Three lower bounds compared for a three-term power-law potential in four dimensions

(a) A particle in four dimensions has H = −∇² + V with V = r² + r − 1/r (ħ²/2m = 1). E₀ is its lowest energy. Bound E₀ by a solvable potential, by a factorization and by Temple's inequality.
(b) As in (a), with V = r² + r − 6/r.

Bounds are rounded outwards (lower ones down, upper ones up), and energy variances are rounded up. Gaps, percentages and ratios of misses come from the rounded numbers as printed.

(a) The ground state has no node, so work among radial states. Here ∇²ψ = ψ″ + 3ψ′/r, with weight r³.

The isotonic potential V₀ = r² − 3/(4r²) has levels eₙ = 4n + 3. Since
  r²(V − V₀ − 2/3) = r³ − 2r²/3 − r + 3/4 = r(r − 1)² + (4/3)(r − 3/4)² ≥ 0
min–max gives E₀ ≥ 3 + 2/3 = 11/3.

For real W(r), integrating ‖ψ′ + Wψ‖² by parts gives H = A†A + U, with A = d/dr + W and U = V + div W − W², where div W = W′ + 3W/r (it is enough to treat ψ that vanish near r = 0). As A†A ≥ 0, E₀ ≥ inf U, and a number lies under U if the difference can be written with no negative term. With W = br + a, U = (1 − b²)r² + (1 − 2ab)r + 4b − a² + (3a − 1)/r, and inf U is largest near a = 0.403 and b = 1.00. For W = r + 2/5,
  div W = 4 + 6/(5r) and W² = r² + 4r/5 + 4/25
  U = r/5 + 96/25 + 1/(5r)
  r(U − 106/25) = r²/5 − 2r/5 + 1/5 = (1/5)(r − 1)² ≥ 0
so E₀ ≥ 106/25 = 4.24.

Let E₁ be the next level in this sector. With the same comparison to V₀ = r² − 3/(4r²), min–max gives E₁ ≥ 7 + 2/3 = 23/3. If E₁ ≥ ρ, then (H − E₀)(H − ρ) ≥ 0, so a state of mean energy η < ρ and variance σ² gives Temple's bounds η − σ²/(ρ − η) ≤ E₀ ≤ η.

For ψ = (1 + 5r/2)φ with φ = e^(−5r/2), (H − 4)ψ = (5r³/2 + 7r²/2 − 197r/8 + 37/2 − 1/r)φ. Averaging over the normalized φ², ⟨rⁿ⁺¹⟩/⟨rⁿ⟩ = (n + 4)/5, so ⟨1/r²⟩ = 25/6, ⟨1/r⟩ = 5/3, ⟨r⟩ = 4/5, ⟨r²⟩ = 4/5, ⟨r³⟩ = 24/25, ⟨r⁴⟩ = 168/125, ⟨r⁵⟩ = 1344/625 and ⟨r⁶⟩ = 12096/3125. Then
  ‖ψ‖² = ⟨25r²/4 + 5r + 1⟩ = 5 + 4 + 1 = 10
  (ψ, (H − 4)ψ) = ⟨25r⁴/4 + 45r³/4 − 929r²/16 + 173r/8 + 16 − 1/r⟩ = 42/5 + 54/5 − 929/20 + 173/10 + 16 − 5/3 = 263/60
  ‖(H − 4)ψ‖² = ⟨25r⁶/4 + 35r⁵/2 − 887r⁴/8 − 639r³/8 + 46777r²/64 − 7345r/8 + 783/2 − 37/r + 1/r²⟩ = 3024/125 + 4704/125 − 18627/125 − 1917/25 + 46777/80 − 1469/2 + 783/2 − 185/3 + 25/6 = 40681/2000
so η = 4 + (263/60)/10 = 2663/600 and σ² = (40681/2000)/10 − (263/600)² < 1.85. Thus E₀ ≥ 2663/600 − 1.85/(23/3 − 2663/600) > 3.865.

So 4.240 ≤ E₀ ≤ 4.439, a gap of 7.6% of the kinetic energy (2.63). Numerically (uncertified) E₀ ≈ 4.2788. On the same scale the lower bounds 3.666, 4.240 and 3.865 miss it by 23%, 1.5% and 16%, and the upper by 6.1%. Here the factorization comes 0.4138/0.0388 ≈ 11 times closer than Temple's inequality.

(b) The Coulomb potential V₀ = −7/r has levels eₙ = −49/(2n + 3)². Since
  r(V − V₀ − 13/5) = r³ + r² − 13r/5 + 1 = r(r − 5/8)² + (9/4)(r − 2/3)² + 3r/320 ≥ 0
min–max gives E₀ ≥ −49/9 + 13/5 = −128/45.

With W = kr + b + a/r, U = (1 − k²)r² + (1 − 2bk)r − 2ak − b² + 4k + (−2ab + 3b − 6)/r + (2a − a²)/r², and inf U is largest near a = 0.0203, b = 1.90 and k = 0.642. For W = 13r/20 + 19/10 + 3/(160r),
  div W = 13/5 + 57/(10r) + 3/(80r²) and W² = 169r²/400 + 247r/100 + 1163/320 + 57/(800r) + 9/(25600r²)
  U = 231r²/400 − 147r/100 − 331/320 − 297/(800r) + 951/(25600r²)
  r²(U + 34/15) = 231r⁴/400 − 147r³/100 + 1183r²/960 − 297r/800 + 951/25600 = (231/400)(r² − 14r/11 + 1/4)² + (1/300)(r − 9/16)² + 251r²/52800 ≥ 0
so E₀ ≥ −34/15 > −2.267.

The Coulomb potential V₀ = −12/r has levels eₙ = −144/(2n + 3)². Since
  r(V − V₀ − 15/2) = r³ + r² − 15r/2 + 6 = r(r − 3/2)² + 4(r − 39/32)² + 15/256 ≥ 0
min–max gives E₁ ≥ −144/25 + 15/2 = 87/50 > 3/2.

For ψ = (1 + r)φ with φ = e^(−3r), (H + 2)ψ = (r³ + 2r² − 6r + 2)φ. Averaging over the normalized φ², ⟨rⁿ⁺¹⟩/⟨rⁿ⟩ = (n + 4)/6, so ⟨r⟩ = 2/3, ⟨r²⟩ = 5/9, ⟨r³⟩ = 5/9, ⟨r⁴⟩ = 35/54, ⟨r⁵⟩ = 70/81 and ⟨r⁶⟩ = 35/27. Then
  ‖ψ‖² = ⟨r² + 2r + 1⟩ = 5/9 + 4/3 + 1 = 26/9
  (ψ, (H + 2)ψ) = ⟨r⁴ + 3r³ − 4r² − 4r + 2⟩ = 35/54 + 5/3 − 20/9 − 8/3 + 2 = −31/54
  ‖(H + 2)ψ‖² = ⟨r⁶ + 4r⁵ − 8r⁴ − 20r³ + 44r² − 24r + 4⟩ = 35/27 + 280/81 − 140/27 − 100/9 + 220/9 − 16 + 4 = 73/81
so η = −2 + (−31/54)/(26/9) = −343/156 and σ² = (73/81)/(26/9) − (31/156)² < 0.273. Thus E₀ ≥ −343/156 − 0.273/(3/2 + 343/156) > −2.273.

So −2.267 ≤ E₀ ≤ −2.198, a gap of 1.1% of the kinetic energy (6.02). Numerically (uncertified) E₀ ≈ −2.2234. On the same scale the lower bounds −2.845, −2.267 and −2.273 miss it by 10%, 0.72% and 0.82%, and the upper by 0.42%. Here the factorization comes 0.0496/0.0436 ≈ 1.1 times closer than Temple's inequality.